Bounds on the lowest ²Σ⁺ and ⁴Σ⁺ levels of He₄H₂⁷⁺ (line, R = 1.25 bohr)

Three electrons move in the continuum around fixed nuclei: He(1), He(2), H(1), He(3), H(2) and He(4) lie on a line in that order, with spacing R, where R = 1.25. In atomic units Ĥ = h₁ + h₂ + h₃ + 1/r₁₂ + 1/r₁₃ + 1/r₂₃, with h = −∇²/2 − 2/r_He(1) − 2/r_He(2) − 1/r_H(1) − 2/r_He(3) − 1/r_H(2) − 2/r_He(4). Energies omit the nuclear repulsion, 4·2/1.25 + 4/1.25 + 1/2.5 + 2/2.5 + 2·4/2.5 + 2·2/3.75 + 4/3.75 + 2/5 + 4/5 + 4/6.25 ≈ 17.973. The point group is C∞v, of whose rotations about the z axis only multiples of 45° are used to sort the states. In each of the sectors ²Σ⁺ (totally symmetric) and ⁴Σ⁺, the levels are E₀ ≤ E₁ ≤ …, with each multiplet counted once. Enclose E₀.

Bounds are rounded outwards (lower ones and ρ down, upper ones up). Percentage gaps come from the printed numbers.

The simplest bound unites the centres. With the hydrogen-like g_A = −∇²/2 − 10/r_A, h = (1/5)g_He(1) + (1/5)g_He(2) + (1/10)g_H(1) + (1/5)g_He(3) + (1/10)g_H(2) + (1/5)g_He(4), so dropping the repulsion and filling each g's shells gives at least −112.5 for doublets (1s² 2s) and −75 for quartets (1s 2s 2p). The states of h below −2.51 are counted by the eigenvalues above 1 of its Birman–Schwinger kernel. Expanding that in 2310 Sturmians, with a bound on the rest, shows that eigenvalue number 17 is at most 0.986, so there are only 16: 8×σ + 3×π + δ. Gaussian orbitals |i⟩ approximate those, and 2×π + σ more allow for correlation. Bounds on their residuals prove h ≥ Σ eᵢ|i⟩⟨i| − 2.51(1 − P), where P projects on all 21. These are the main ones used below, with their radius about the centre of charge, their mean inverse distance from each kind of centre (which shows where they sit) and their e:

orbital | √⟨r²⟩ | ⟨1/r_He(1)⟩ | ⟨1/r_He(2)⟩ | ⟨1/r_H(1)⟩ | ⟨1/r_He(3)⟩ | ⟨1/r_H(2)⟩ | ⟨1/r_He(4)⟩ | e
1σ | 1.91 | 0.87 | 1.67 | 0.86 | 0.62 | 0.34 | 0.23 | −5.995
2σ | 1.45 | 0.45 | 0.66 | 0.77 | 1.72 | 0.75 | 0.38 | −5.741
3σ | 2.62 | 0.67 | 0.49 | 0.63 | 0.53 | 0.83 | 1.00 | −4.851
4σ | 2.78 | 1.03 | 0.67 | 0.55 | 0.54 | 0.55 | 0.88 | −4.676
5σ | 2.2 | 0.69 | 0.83 | 0.89 | 0.68 | 0.62 | 0.61 | −4.001
1π | 1.9 | 0.41 | 0.61 | 0.69 | 0.61 | 0.41 | 0.28 | −3.631
1δ | 2.4 | 0.32 | 0.42 | 0.48 | 0.45 | 0.36 | 0.26 | −2.574

Without repulsion a configuration has its bare energy, the sum of its e. Bazley's projection restores part of the repulsion: by Cauchy–Schwarz, 1/r₁₂ is at least the operator that is (Q r₁₂ Q)⁻¹ on a set Q of orbital pairs and 0 elsewhere. One use of it is to split Ĥ into pairs, as half the sum of hᵢ + hⱼ + 2/rᵢⱼ. Each term is then above −10.992 (³Σ⁺) as a triplet and −11.004 (¹Σ⁺) as a singlet. That gives (3/4)(−10.992 − 11.004) ≥ −16.497 for doublets, which have on average 3/2 pairs of each kind, and (3/2)(−10.992) ≥ −16.488 for quartets, whose three pairs are all triplets. With the three projected repulsions kept together, a state with an electron outside P is only known to lie above the other two electrons' bound plus that electron's −2.51. That is a ceiling on the bounds, at −11.394 − 2.51 = −13.904 for doublets and −11.353 − 2.51 = −13.863 for quartets. With all pairs in Q, the sectors with the lowest bounds are:

sector | lowest configuration | bare | configurations | E₀ ≥
²Σ⁺ | (1σ)² 2σ | −5.995 − 5.995 − 5.741 = −17.731 | 499 | −15.981
²Π | (1σ)² 1π | −5.995 − 5.995 − 3.631 = −15.621 | 630 | −14.044
²Δ | (1σ)² 1δ | −5.995 − 5.995 − 2.574 = −14.564 | 357 | ceiling
⁴Σ⁺ | 1σ 2σ 3σ | −5.995 − 5.741 − 4.851 = −16.587 | 184 | −15.475
⁴Π | 1σ 2σ 1π | −5.995 − 5.741 − 3.631 = −15.367 | 280 | −14.015
⁴Δ | 1σ 2σ 1δ | −5.995 − 5.741 − 2.574 = −14.310 | 151 | ceiling

The next bare energies in ²Σ⁺ are 1σ (2σ)² at −17.477, (1σ)² 3σ at −16.841 and (1σ)² 4σ at −16.666. The next bare energies in ⁴Σ⁺ are 1σ 2σ 4σ at −16.412, 1σ 2σ 5σ at −15.737 and 1σ 3σ 4σ at −15.522. With Q limited to pairs of the lowest orbitals (93 s in all), the ceiling and the first two levels' bounds are:

orbitals | ²Σ⁺ ceiling | E₀ ≥ | E₁ ≥ | ⁴Σ⁺ ceiling | E₀ ≥ | E₁ ≥
2 | −13.927 | −16.269 | −16.229 | −13.887 | −16.229 | −16.054
3 | −13.917 | −16.084 | −16.072 | −13.876 | −16.043 | −15.525
4 | −13.912 | −16.050 | −15.849 | −13.870 | −15.507 | −15.362
7 | −13.910 | −16.024 | −15.820 | −13.866 | −15.487 | −15.134
11 | −13.906 | −16.003 | −15.796 | −13.864 | −15.477 | −15.116
16 | −13.906 | −15.994 | −15.788 | −13.864 | −15.476 | −15.114
18 | −13.906 | −15.991 | −15.779 | −13.864 | −15.475 | −15.114
21 | −13.904 | −15.981 | −15.775 | −13.863 | −15.475 | −15.112

For a normalized ψ of K symmetrized correlated Gaussians, λ = ⟨Ĥ⟩ is an upper bound and r = (Ĥ − λ)ψ is the residual. If λ < ρ ≤ E₁, then (Ĥ − E₀)(Ĥ − ρ) ≥ 0, which gives Temple's E₀ ≥ λ − ‖r‖²/(ρ − λ). Even with half its kinetic energy, h is certified to stay above −10.7. So with T the electrons' kinetic energy and any s > 0, Ĥ + c ≥ (T + s)/2 for c = 32.1 + s/2. Dividing the product by Ĥ + c discounts the residual's short wavelengths, and gives the weighted bound E₀ ≥ λ − μ(ρ + c)/(ρ − λ) for a certified μ ≥ 2⟨r|(T + s)⁻¹|r⟩. Both norms are rounded up far enough to cover the rounding of λ.

In ²Σ⁺, Lehmann's matrix form of both bounds treats two Ritz functions together, which only needs ρ ≤ E₂. Bazley's bound on that level is −15.519. With ρ = −15.519, s = 5 and c = 34.6, the bounds on E₀ are:

K | λ₀ | λ₁ | unweighted bound | weighted bound | seconds
16 | −15.675 | −15.410 | no bound | no bound | 1.6
32 | −15.774 | −15.546 | −357.4 | −32.014 | 4.2
64 | −15.827 | −15.622 | −81.0 | −24.257 | 17
128 | −15.855 | −15.658 | −50.9 | −19.708 | 61
256 | −15.868 | −15.673 | −36.4 | −17.341 | 230

⁴Σ⁺ has ρ = −15.112, s = 5 and c = 34.6:

K | λ | ‖r‖² | μ | Temple's bound | weighted bound | seconds
4 | −15.030 | 14.2 | 0.423 | no bound | no bound | 0.3
8 | −15.200 | 10.7 | 0.248 | −136.8 | −70.121 | 0.7
16 | −15.337 | 10.2 | 0.156 | −60.7 | −28.849 | 1.8
32 | −15.398 | 7.10 | 0.0703 | −40.3 | −20.189 | 4.4
64 | −15.428 | 4.84 | 0.0312 | −30.8 | −17.353 | 17
128 | −15.441 | 2.89 | 0.0114 | −24.23 | −16.117 | 56
256 | −15.445 | 1.67 | 0.00295 | −20.47 | −15.618 | 250

In the last row ρ − λ = 0.333, so the weighted bound subtracts 0.00295·19.488/0.333 ≤ 0.173.

Here are the lower bounds together. In brackets is each one's gap to the best upper bound, relative to the ionization energy (the ion's ground energy, from a separate trial function, less this level's upper bound: −11.377 + 15.868 = 4.491 for ²Σ⁺) and the mean electron repulsion (1.050 for ⁴Σ⁺).

method | ²Σ⁺ | ⁴Σ⁺
united centres | −112.5 (2152%) | −75 (5672%)
bare | −17.731 (41%) | −16.587 (109%)
pairs | −16.497 (14%) | −16.488 (99%)
Bazley, 21 orbitals | −15.981 (2.5%) | −15.475 (2.9%)
Temple | −36.4 (457%) | −20.47 (479%)
weighted | −17.341 (33%) | −15.618 (16%)
E₀ ∈ | [−15.981, −15.868] | [−15.475, −15.445]

⁴Σ⁺ − ²Σ⁺ is in [0.393, 0.536], and the first row whose bound on ⁴Σ⁺ proves that order is "Bazley, 21 orbitals". Adding at least 17.973 for the centres puts ²Σ⁺ above 1.992, at least 7.992 above separated ground-state He⁺ + He⁺ + He⁺ + He²⁺ + H⁺ + H⁺ (−2 − 2 − 2 = −6). Adding at least 17.973 for the centres puts ⁴Σ⁺ above 2.498, at least 8.498 above separated ground-state He⁺ + He⁺ + He⁺ + He²⁺ + H⁺ + H⁺. The lowest doublet is ²Σ⁺, as the same methods give ²Π ≥ −14.044 and at least −13.904 in every other sector. The lowest quartet is ⁴Σ⁺, as the same methods give ⁴Π ≥ −14.015 and at least −13.863 in every other sector. The last trial functions have these means, which are not bounds (Σ runs over the electrons or their pairs, and equivalent centres are averaged):

state | kinetic energy | r₁₂ | Σ1/rᵢⱼ | Σ1/r_He(1) | Σ1/r_He(2) | Σ1/r_H(1) | Σ1/r_He(3) | Σ1/r_H(2) | Σ1/r_He(4)
²Σ⁺ | 5.512 | 2.52 | 1.670 | 2.357 | 3.467 | 2.288 | 2.831 | 1.550 | 0.951
⁴Σ⁺ | 6.116 | 3.43 | 1.050 | 1.657 | 2.509 | 1.945 | 2.807 | 2.032 | 2.345